Bounds on the spin states of a dimer of σ-bonded four-orbital ions with three electrons

The cluster has eight orbitals and three electrons, with model parameters in eV:
- ions A and B: orbitals σ, a, b and c at ε = 0, with a, b and c raised by 0.5; U = 4, J = 0.8
Each atom has Σ εᵢnᵢ + U Σ nᵢ↑nᵢ↓, plus Kanamori's (U − 5J/2)nᵢnⱼ − 2J Sᵢ·Sⱼ + J(c†ᵢ↑c†ᵢ↓cⱼ↓cⱼ↑ + h.c.) for each pair of its orbitals. The hopping −t Σσ (c†ᵢσ cⱼσ + h.c.) has t = 0.2 for A(σ)–B(σ).

E(S) is this finite model's lowest energy with total spin S, measured from 2.1 eV, the rounded minimum without hopping. Which spin is lowest, and how much of the Hilbert space does a proof need?

Bounds are rounded outwards (lower ones down, upper ones up, after a tiny safety margin that can shift even round values). Unless stated otherwise, differences and percentages come from the printed numbers, and those marked ≤ are rounded up.

Write n(s) for an atom with n electrons and spin s. The atomic multiplets used below are
- A and B: 0(0) at 0; 1(1/2) at 0 and 0.5; 2(1) at 2.1; 2(0) at 3.4, 3.7, 4.2 and 7.2; 3(1/2) at 7.954, 8.7 and 10.846

Sort the states of spin S into classes by the multiplet on each atom, merging classes that differ by a symmetry of the bond pattern. If a state's parts have lengths xₖ, then ⟨H⟩ ≥ Σ fₖxₖ² − 2Σ τₖₗxₖxₗ, where fₖ is class k's atomic energy and τₖₗ, for l < k, is the norm of the hopping between two classes. So this comparison matrix's lowest eigenvalue bounds E(S) from below. H also conserves the parity of the electron count in each of {A(σ), B(σ)}, A(a), A(b), A(c), B(a), B(b) and B(c), so each parity sector can have its own matrix, and E(S) is at least the least of their bounds. Numerically a lowest state lies in (even, even, odd, even, even, even, even) for S = 1/2 and (even, even, even, even, odd, even, even) for S = 3/2. There the matrix has eight classes for S = 1/2 and one class for S = 3/2.

class | A B | f | τ to earlier rows, S = 1/2 | τ to earlier rows, S = 3/2 | x² at the bound, S = 1/2 | true weight
1 | 2(1) 1(1/2) | 0 | – | – | 0.983 | 0.983
2 | 2(0) 1(1/2) | 1.6 | – | no such state | 0.0002 | 0.0002
3 | 2(0) 1(1/2) | 1.8 | 0.225 to 1, 0.130 to 2 | no such state | 0.015 | 0.015
4 | 2(0) 1(1/2) | 2.6 | – | no such state | <10⁻⁵ | <10⁻⁵
5 | 2(0) 1(1/2) | 5.6 | 0.0973 to 1, 0.0562 to 2 | no such state | 0.0003 | 0.0003
6 | 3(1/2) 0(0) | 5.854 | 0.221 to 1, 0.127 to 2 | no such state | 0.001 | 0.001
7 | 3(1/2) 0(0) | 6.6 | – | no such state | <10⁻⁵ | <10⁻⁵
8 | 3(1/2) 0(0) | 8.746 | 0.106 to 1, 0.0614 to 2 | no such state | 0.0001 | 0.0001

With their entries unrounded, the matrices' lowest eigenvalues are at least −0.0391 and −0.0001. Next, keep all states below a cut in f. Alone they give an upper bound. Keeping their coupling to the rest, whose own block is replaced by floors from its comparison matrix, gives a lower bound. For S = 1/2 the cuts keep 30, 120 and 134 of 168 states. The last row is a verified diagonalization, and the others took 0.2 s in all.

method | E(1/2) | E(3/2)
classes by charge alone | ≥ −0.044 | ≥ −0.011
classes by multiplet | ≥ −0.040 | ≥ −0.001
classes by multiplet and parity | ≥ −0.040 | ≥ −0.001
cut at 1 eV | [−0.040, 0.001] | [−0.001, 0.001]
cut at 3 eV | [−0.040, −0.027] | [−0.001, 0.001]
cut at 6 eV | [−0.040, −0.037] | [−0.001, 0.001]
all states | [−0.0391, −0.0390] | [−0.0001, 0.0001]

For S = 1/2 the multiplet bound in the sector shown is tight to 10⁻⁶ eV before rounding. The ground state is a doublet, and the quartet is 38.9 to 39.2 meV higher. Given its upper bound, the rows down to classes by charge alone already exclude the other spin shown.

With every hopping scaled, the bound by multiplet and parity and a numerical eigenvector give these brackets.

factor | E(1/2) | E(3/2) | width/|E(1/2)|
0.25 | [−0.00246, −0.00245] | [−0.00001, 0.00001] | –
0.5 | [−0.00983, −0.00982] | [−0.00001, 0.00001] | ≤0.11%
1.5 | [−0.08679, −0.08678] | [−0.00001, 0.00001] | ≤0.02%
2 | [−0.15191, −0.15190] | [−0.00001, 0.00001] | ≤0.01%